Particular solutions in a notched heptagon

The vertices are A(1, 0), B(6, 0), C(5, 1), D(8, 1), E(5, 3), F(2, 3) and G(0, 1), anticlockwise. Enclose the lowest eigenvalues of the continuum −∇² with hard walls.

Bounds are rounded outwards (lower ones down, upper ones up), and the relative error ε is rounded up.

In polar coordinates about a corner, with θ = 0 on the next side and continuous across the polygon, write [ν] = J_ν(1.25r) sin νθ. If ν is a multiple of 180°/angle, this vanishes on both adjacent sides. The sum u of the terms below solves −∇²u = 1.25²u exactly, and is fitted to be small on the walls. Every fit starts from an accurate finite-element estimate of the level.

corner | angle | terms | r, θ at (3, 1.5) | value there
A | 135° | −0.1[4/3] − 0.37[8/3] − 0.32[4] | 2.500, 36.9° | −0.2027
B | 45° | 0.03[4] | 3.354, 18.4° | 0.0089
C | 315° | 0.79[4/7] + 0.36[8/7] − 0.88[12/7] − 0.49[16/7] + 1.69[20/7] + 0.27[24/7] | 2.062, 166.0° | 0.9589
D | 33.69° | −2.28[5.343] | 5.025, 28.0° | −0.4051
E | 146.31° | 0.04[1.230] − 0.63[2.461] + 0.32[3.691] | 2.500, 36.9° | −0.2191
F | 135° | 2.09[4/3] + 0.06[8/3] | 1.803, 78.7° | 1.0866
G | 90° | −0.6[2] | 3.041, 54.5° | −0.2321

side | u at its midpoint, corner by corner | proved bound on its size along the side
AB | −0.366 + 0.639 − 0.200 + 0.061 − 0.103 = 0.031 | 0.042
BC | −0.059 + 0.073 + 0.288 − 0.480 + 0.182 = 0.004 | 0.023
CD | 0.0125 + 0.0003 + 0.2691 − 0.3444 + 0.0478 = −0.0147 | 0.016
DE | 0.065 + 0.002 + 0.088 − 0.202 + 0.031 = −0.016 | 0.031
EF | −0.023 − 0.004 + 0.673 − 0.613 − 0.010 = 0.023 | 0.033
FG | 0.047 + 0.007 + 0.046 − 0.126 + 0.034 = 0.008 | 0.022
GA | 0.002 − 0.275 − 0.042 + 0.179 + 0.179 = 0.043 | 0.046

On the disc of radius 1.5 about (3, 1.5), the angular mean of u is 0.995 J₀(1.25r), whose square integrates to 0.995²π×1.5²(J₀² + J₁²), with J₀ = 0.296 and J₁ = 0.582 at the rim. So ‖u‖ ≥ 1.72. Then ε = (wall maximum)√area/‖u‖ ≤ 0.046√16/1.72 ≤ 0.11, and Moler–Payne puts a level between 1.25²/(1 ± ε), in [1.40, 1.76]. It is λ₁, since finite elements prove λ₂ ≥ 2.87. Longer sums, with the wavenumber refitted, give:

terms | relative error ε | lower | upper | time
24 | 0.022 | 1.553 | 1.624 | 0.4 s
32 | 0.0045 | 1.581 | 1.596 | 0.6 s
40 | 0.0013 | 1.5864 | 1.5906 | 0.6 s
48 | 0.00061 | 1.5875 | 1.5896 | 0.7 s

With one corner left out and all 40 terms placed at the others, ε is 0.80 without C (ν = 4/7), 0.031 without F (ν = 4/3), 0.026 without E (ν = 1.230), 0.016 without A (ν = 4/3), 0.0015 without G (ν = 2), 0.0013 without B (ν = 4) and 0.0013 without D (ν = 5.343).

Higher levels are enclosed in the same way, and numbered by finite-element bounds on their neighbours.

level | the one before ≤ | the next ≥ | ε, 48 terms | enclosure
2 | 1.59 | 4.55 | 0.0013 | 2.9162 to 2.9239
3 | 2.93 | 4.88 | 0.0013 | 4.618 to 4.631
4 | 4.63 | 6.41 | 0.0011 | 4.967 to 4.979